Branching on symmetry in a 2-RDM bound: 8 electrons in 7 orbitals of maleimide with its N–H10 bond stretched to 1.45 Å

Maleimide (C₄H₃NO₂, SMILES O=C1C=CC(=O)N1, with its heavy atoms numbered from the left), with its N–H10 bond stretched from 1.01 to 1.45 Å. Bond lengths in Å: O1–C2, C5–O6 1.20. We keep 8 electrons in 7 atom-centred combinations of RHF/6-31G orbitals, and freeze the other 42. They are 1 = sp(N→H10), 2 = s(H10), 3 = p(O1), 4 = p(C2), 5 = p(C5), 6 = p(O6), 7 = p(N).

H = Σ h_pq E_pq + ½ Σ (pq|rs)(E_pq E_rs − δ_qr E_ps), where E_pq = a_p†a_q + b_p†b_q, and a and b annihilate up and down electrons. Our bounds are for this finite model, defined by these rounded integrals, with h_pq = h_qp, (pq|rs) = (qp|rs) = (rs|pq) and all others zero. All energies are in millihartree.
h11 = −3358, h22 = −2280, h33 = −2181, h44 = −2276, h55 = −2276, h66 = −2181, h77 = −3097, h12 = −216, h34 = −159, h36 = −6, h37 = −6, h45 = 42, h47 = −107, h56 = −159, h57 = −107, h67 = −6
(11|11) = 858, (11|22) = 422, (11|33) = 217, (11|44) = 306, (11|55) = 306, (11|66) = 217, (11|77) = 673, (22|22) = 704, (22|33) = 179, (22|44) = 206, (22|55) = 206, (22|66) = 179, (22|77) = 336, (33|33) = 808, (33|44) = 369, (33|55) = 151, (33|66) = 115, (33|77) = 219, (44|44) = 643, (44|55) = 220, (44|66) = 151, (44|77) = 331, (55|55) = 643, (55|66) = 369, (55|77) = 331, (66|66) = 808, (66|77) = 219, (77|77) = 709
(12|12) = 11, (14|14) = 1, (15|15) = 1, (17|17) = 76, (27|27) = 4, (34|34) = 5, (45|45) = 1, (47|47) = 4, (56|56) = 5, (57|57) = 4
(11|12) = −10, (11|34) = −4, (11|36) = 1, (11|37) = 9, (11|45) = −2, (11|47) = −10, (11|56) = −4, (11|57) = −10, (11|67) = 9, (22|12) = 3, (22|34) = −1, (22|37) = 2, (22|45) = −2, (22|47) = −1, (22|56) = −1, (22|57) = −1, (22|67) = 2, (33|12) = 1, (33|34) = −15, (33|35) = 2, (33|36) = −1, (33|37) = 7, (33|45) = −3, (33|46) = 3, (33|47) = −6, (33|56) = −1, (44|12) = −3, (44|34) = −7, (44|35) = −1, (44|37) = 1, (44|45) = −5, (44|46) = 5, (44|47) = −8, (44|56) = −3, (44|67) = 1, (55|12) = −3, (55|34) = −3, (55|35) = 5, (55|37) = 1, (55|45) = −5, (55|46) = −1, (55|56) = −7, (55|57) = −8, (55|67) = 1, (66|12) = 1, (66|34) = −1, (66|35) = 3, (66|36) = −1, (66|45) = −3, (66|46) = 2, (66|56) = −15, (66|57) = −6, (66|67) = 7, (77|12) = −14, (77|34) = −5, (77|36) = 1, (77|37) = 9, (77|45) = −2, (77|47) = −6, (77|56) = −5, (77|57) = −6, (77|67) = 9
(12|37) = −1, (12|47) = 1, (12|57) = 1, (12|67) = −1, (13|17) = 1, (14|17) = −4, (15|17) = −4, (16|17) = 1, (17|24) = 1, (17|25) = 1, (17|27) = 7, (34|37) = −1, (37|47) = −1, (56|67) = −1, (57|67) = −1

We want a narrow window on the energy E of the lowest singlet. Does symmetry help more than further positivity conditions? The variational 2-RDM (two-electron reduced density matrix) lower bound, or bootstrap, is a semidefinite program. Its unknowns are the one- and two-body moments (expectation values), and it minimizes ⟨H⟩ under conditions that the true state meets. The moments that it finds, the minimizer, need not be those of any state. They can be taken real, and averaged over spin rotations and the changes of orbitals' signs that leave H unchanged. We start with the sum rules ⟨N⟩ = 8, ⟨E_pq N⟩ = 8⟨E_pq⟩ and ⟨S²⟩ = 0, and with ⟨O†O⟩ ≥ 0 for every O that removes two electrons (the P condition), adds two (Q) or moves one (G). Our plan from the start is to branch on a symmetry. In the first step we compare that with some cheap conditions, and then we set a target for the gap. At each later step we try further conditions, going on to larger ones, up to a limit, if none gains much. We shortlist them by their results, and from that list keep the cheapest that meets the target, or else the cheapest that gains at least two thirds as much as the best.

For orbital 1, say, α1 = a1†a1, β1 = b1†b1, α1′ = 1 − α1, n1 = E11, m1 = 2 − n1, q1 = n1 − 1, S1 is its spin, and z1 and s1 project on zero and single occupation. A configuration lists the number of electrons in each orbital. The upper bound comes from a trial state, here the lowest singlet eigenvector, at −13351.967. Its main configurations, with their weights rounded down, are 1111112 15.0%, 1120112 9.3%, 1111022 9.3%, 2011112 6.9%, 1120022 5.3%, 2020112 4.8%. Numbers are computed in floating point unless they are called proved. Proved bounds are rounded outwards. Unproved energies and gains can be off by 1 in their last digit, as we round them so that they add up. Working uses the printed numbers, an expectation value given without working uses the unrounded moments, and a 0 may be a small number rounded.

Step 1. P, Q and G give −13358.283, which leaves a gap of 6.316. We show a few of the moments, rounded, in units of 10⁻⁴. We mostly pick ones that differ a lot from the trial state's, or that a test below depends on.
moment | meaning | trial state | minimizer
q1 | excess electrons in sp(N→H10) | 2643 | 2730
s2 | s(H10) singly occupied | 5923 | 5976
S3·S5 | spin correlation of p(O1) and p(C5) | −5 | 77
S3·S6 | spin correlation of p(O1) and p(O6) | −174 | −319
S4·S6 | spin correlation of p(C2) and p(O6) | −5 | 77
E47 | an electron from p(N) to p(C2) | 4166 | 4253
E57 | an electron from p(N) to p(C5) | 4166 | 4253
Against the trial state, the minimizer changes the terms of H that move no electrons by −11.92. Among the others, it saves most on moving an electron from p(N) to p(C2) (−2.49), then an electron from p(N) to p(C5) (−2.49).

To find the numbered tests, we scan thousands of simple inequalities at the minimizer, and pick a few that it breaks, favouring short ones with a large estimated gain.

(1) X = q1 + q2, the electrons in sp(N→H10) and s(H10) less 2, takes integer values, so X² ≥ X.
⟨X⟩ = ⟨q1 + q2⟩ = 2730 + (−2610) = 120
⟨X²⟩ = ⟨2 − s1 − s2 + 2 q1q2⟩ = 20000 − 5907 − 5976 + 2(−4014) = 89
⟨½X(X − 1)⟩ = ½(89) − ½(120) = −15.5, which is impossible. The trial state gives 2.8. Mixing in 15.5/18.3 ≈ 85% of the trial state would repair it, so alone it can close at most that much of the gap.

Erdahl's T2 condition is ⟨O†O + OO†⟩ ≥ 0 for any sum O of products of a creator followed by two annihilators. The three-body terms cancel. T2′ extends T2 by letting each of its two squares add its own single annihilators, on any of the same orbitals, to O. Braces limit O to some orbitals. Three sets in braces give the orbitals for each of O's three factors. Doublet or quartet limits O to that spin. We can ask that a few orbitals have a positive reduced density matrix, with only the electron numbers and spins that the other orbitals can complete. Its higher moments are new unknowns, shared with any other condition on those orbitals.
A condition's cost is its number of Lagrange multipliers: one for an equation or inequality, and r(r + 1)/2 for each spin block with r rows, which makes 3724 for P, Q and G. Its least eigenvalue is that of its matrix at the current minimizer, in the moments' units, with a row for each distinct product of operators. Its gain is the rise in the bound when we add it and solve again. A density matrix has a row for each allowed state. Higher moments are chosen to make the least eigenvalue as large as possible, even where kept conditions share them.
To search for good orbitals for a type of condition, we estimate the gains of many choices, solve with up to three of the most promising, and list the best. Other candidates may just take the orbitals of a numbered test. In all we solve with 13 conditions, and list 6.
condition | cost | least eigenvalue | gain
(1) alone | 1 | – | 0.085
density matrix of {1,2} | 15 | −1.8 | 0.085
quartet T2 on {5,6,7} | 45 | −7.5 | 0.036
T2 on {3,4,7}†{4,5}{5,7} | 276 | −36 | 0.196
density matrix of {3,4,5,7} | 902 | −2.2 | 2.322
T2′ on {3,4,5,7}†{5,6}{5,6,7} | 981 | −71 | 0.882

Now consider symmetry. Every term of H changes the number of electrons in {1,2} by an even amount, so an eigenstate can be taken to have a definite parity there, which is that of the number of singly occupied orbitals.
{1,2} is even in the trial state, which requires s1 − s2 = 0. The minimizer has ⟨s1 − s2⟩ = 5907 − 5976 = −69, which shows that it mixes in the other parity.

We can add the density matrix of such a set with both parities, or branch: solve once with only its even states and once with only its odd ones, and take the lower of the two bounds.
orbitals | both parities | even | odd | gain
{1,2} | −13358.198 | −13357.281 | −13111.537 | 1.002
As planned, we branch on {1,2}, which gains less than the best of the conditions above, even though we put a low cap on their cost. The density matrix with both parities already gives 0.085 of that gain. Adding all of T1 instead, as defined below, would gain 4.298 at a cost of 6958. The odd branch is already above the trial state, so only the even one needs more work, and its gap is 5.314. We set a target of 0.7. From now on, a density matrix keeps only the states that can occur in that branch.

Step 2.
moment | meaning | trial state | minimizer
q1m7 | excess electrons in sp(N→H10) times holes in p(N) | 1114 | 1256
S1·S2 | spin correlation of sp(N→H10) and s(H10) | −4434 | −4444
S3·S5 | spin correlation of p(O1) and p(C5) | −5 | 66
S3·S6 | spin correlation of p(O1) and p(O6) | −174 | −331
E47 | an electron from p(N) to p(C2) | 4166 | 4240

(2) This tests the spins and occupations of sp(N→H10), s(H10) and p(N) with the T2 operators u = b1†a1a2 and v = b7†a2a7, writing (u,v) for ⟨u†v + vu†⟩.
(u,u) = ⟨α1β1′α2 + α1′β1α2′⟩ = ⟨½ s1 + ⅔ S1·S2⟩ = ½(5929) + ⅔(−4444) ≈ 1.8
(v,v) = ⟨α2α7β7′ + α2′α7′β7⟩ = ⟨½ m7 − z7 + ⅔ S2·S7⟩ = ½(3178) − 99 + ⅔(−122) ≈ 1409
(u,v) = ⟨a1†b7†b1a7⟩ = ⟨−⅔ S1·S7⟩ = −⅔(135) = −90
For O = 16u + v, (O,O) = 256(1.8) + 1409 + 32(−90) ≈ −1010, which is impossible. The trial state gives 779.

(3) An odd number of electrons in sp(N→H10), s(H10) and p(N) leaves a net spin. With Y = q1 + q2 − m7 + 1 and T = S1 + S2 − S7, Y + 2Tz is odd, so its square is at least 1, and averaging over rotations gives 3Y² + 4T² ≥ 3.
⟨Y²⟩ = ⟨3 + 2 q1 + 2 q2 − m7 − s1 − s2 + 2 z7 + 2 q1q2 − 2 q1m7 − 2 q2m7⟩ = 30000 + 2(2684) + 2(−2651) − 3178 − 5929 − 5929 + 2(99) + 2(−4039) − 2(1256) − 2(−1156) = 6950
⟨T²⟩ = ⟨¾ s1 + ¾ s2 + ¾ s7 + 2 S1·S2 − 2 S1·S7 − 2 S2·S7⟩ = ¾(5929) + ¾(5929) + ¾(2980) + 2(−4444) − 2(135) − 2(−122) = 2214.5
⟨3Y² + 4T² − 3⟩ = 3(6950) + 4(2214.5) − 30000 = −292, which is impossible. The trial state gives 130.

T1 is like T2, but for products of three annihilators.
We solve with 16 conditions, and list 10.
condition | cost | least eigenvalue | gain
density matrix of {1,2,7} | 37 | −5.0 | 0.805
T2 on {1,7}†{2}{1,7} | 46 | −4.3 | 0.082
(3) for every choice of orbitals | 105 | – | 0.212
quartet T2 on {5,6,7}†{3,5,7}{4,5,7} | 171 | −43 | 0.826
T1 on {3,4,5,7} | 220 | −54 | 1.094
density matrices of {1,2,5}, {1,2,7}, {3,4,7} and {5,6,7} | 284 | −5.0 | 2.681
T2 on {1,2,7} | 423 | −19 | 0.225
T2 on {3,4,7}†{4,6}{5,6,7} | 681 | −42 | 0.760
density matrix of {3,4,5,7} | 902 | −1.9 | 1.911
density matrix of {4,5,6,7} | 902 | −1.9 | 1.911
We keep the density matrices of {1,2,5}, {1,2,7}, {3,4,7} and {5,6,7}, and the gap falls to 2.633.

Step 3.
moment | meaning | trial state | minimizer
S3·S5 | spin correlation of p(O1) and p(C5) | −5 | 46
S3·S6 | spin correlation of p(O1) and p(O6) | −174 | −271
S4·S6 | spin correlation of p(C2) and p(O6) | −5 | 51
E47 | an electron from p(N) to p(C2) | 4166 | 4216
E57 | an electron from p(N) to p(C5) | 4166 | 4218

A triangle inequality says that the probabilities of an occupation pattern on three spin orbitals and of its opposite have a nonnegative sum.
We solve with 15 conditions, and list 6.
condition | cost | least eigenvalue | gain
T2 on {3,4,5,6}†{1,2}{1,2} | 146 | −45 | 0.182
all triangle inequalities | 728 | 0 | 0.000
T1 on {3,4,5,6,7} | 875 | −36 | 0.709
density matrix of {3,4,5,7} | 902 | −0.70 | 0.652
quartet T2 on {1,2,3,4,5,6,7}†{1,3,4}{2,3,4} | 903 | −76 | 0.111
T1 on {1,4}{2,3,4}{1,2,3,5,6} | 925 | −100 | 0.193
We keep T1 on {3,4,5,6,7}, and the gap falls to 1.924.

Step 4.
moment | meaning | trial state | minimizer
S1·S3 | spin correlation of sp(N→H10) and p(O1) | −30 | −59
S1·S4 | spin correlation of sp(N→H10) and p(C2) | −19 | 3
S1·S6 | spin correlation of sp(N→H10) and p(O6) | −30 | −61
E47 | an electron from p(N) to p(C2) | 4166 | 4191
E57 | an electron from p(N) to p(C5) | 4166 | 4192
Against the trial state, the minimizer changes the terms of H that move no electrons by −3.40. Among the others, it saves most on moving an electron from p(N) to p(C5) (−0.77), then an electron from p(N) to p(C2) (−0.73), then a pair from p(N) to sp(N→H10) (−0.35).

We solve with 24 conditions, and list 12.
condition | cost | least eigenvalue | gain
quartet T2 on {1,3,4,5,6,7}†{1,6}{2,6} | 171 | −33 | 0.028
density matrices of {1,2,3}, {1,2,4}, {1,2,6} and {3,4,5} | 216 | −2.7 | 0.096
density matrix of {1,2,4,7} | 268 | −1.2 | 0.240
T1 on {1,2,3,4,5} | 875 | −57 | 0.062
density matrix of {3,4,5,7} | 902 | −0.28 | 0.278
T1 on {1,2}{1,2,3}{2,3,4,5,6,7} | 911 | −85 | 0.224
density matrices of {1,2,4,7} and {1,5,6,7} | 1139 | −1.2 | 0.369
T2 on {1,2,3,4,5,6,7}†{1}{1,2,3,5,6} | 2422 | −134 | 0.238
T1 on {1,2,3,4,5,7} | 2695 | −93 | 0.233
T2′ on {1,2,4,6}†{1,2}{2,3,4,5,6} | 4582 | −193 | 0.320
all of T1 | 6958 | −167 | 0.533
T2′ on {1,2,3,4,6,7}†{1,2}{1,3,4,5,6,7} | 13839 | −340 | 0.779
We keep all of T1, and the gap falls to 1.391.

Step 5.
moment | meaning | trial state | minimizer
S1·S3 | spin correlation of sp(N→H10) and p(O1) | −30 | −56
S1·S6 | spin correlation of sp(N→H10) and p(O6) | −30 | −55
S2·S3 | spin correlation of s(H10) and p(O1) | 28 | 51
E47 | an electron from p(N) to p(C2) | 4166 | 4185
E57 | an electron from p(N) to p(C5) | 4166 | 4185

We solve with 4 conditions, and list 3.
condition | cost | least eigenvalue | gain
quartet T2 on {2,3,4,5,6,7} | 4095 | −6.8 | 0.254
T2 on {3,4,5,6,7} | 9150 | −12 | 0.309
T2′ on {1,2,3,4,6,7}†{1,2}{1,3,4,5,6,7} | 13839 | −103 | 0.472
We keep T2′ on {1,2,3,4,6,7}†{1,2}{1,3,4,5,6,7}, and the gap falls to 0.919.

Step 6.
moment | meaning | trial state | minimizer
S3·S5 | spin correlation of p(O1) and p(C5) | −5 | 6
S3·S6 | spin correlation of p(O1) and p(O6) | −174 | −204
S4·S6 | spin correlation of p(C2) and p(O6) | −5 | 9
E47 | an electron from p(N) to p(C2) | 4166 | 4182
E57 | an electron from p(N) to p(C5) | 4166 | 4184

We solve with 4 conditions, and list 3.
condition | cost | least eigenvalue | gain
density matrix of {4,5,6,7} | 902 | −0.16 | 0.158
density matrices of {3,4,5,7} and {4,5,6,7} | 1804 | −0.19 | 0.311
T2 on {3,4,5,6,7} | 9150 | −7.6 | 0.229
We keep the density matrices of {3,4,5,7} and {4,5,6,7}, and the gap falls to 0.608.

That meets the target. Without branching, the same additions and the density matrix of {1,2} with both parities would leave 0.648. For comparison, the even branch would leave 1.602 with all of T1 at a cost of 6958, or 0.136 with all of T2′ at a cost of 74781.

For the conditions that we kept, the Lagrange multipliers write H as a constant plus terms with nonnegative expectation values (a sum-of-squares certificate, too long to print). Rounding them and the trial state, checking in exact arithmetic and rounding the result outwards proves that the odd branch is at least −13111.537, and that −13352.575 ≤ E ≤ −13351.966.
Evaluating the certificate in the trial state shows where the remaining gap is, rounded so as to add up: 0.001 in P, 0.042 in Q, 0.231 in G, 0.013 in the density matrices of {1,2,5}, {1,2,7}, {3,4,7} and {5,6,7}, 0.096 in all of T1, 0.132 in T2′ on {1,2,3,4,6,7}†{1,2}{1,3,4,5,6,7} and 0.093 in the density matrices of {3,4,5,7} and {4,5,6,7}. The other conditions have under 0.001 each.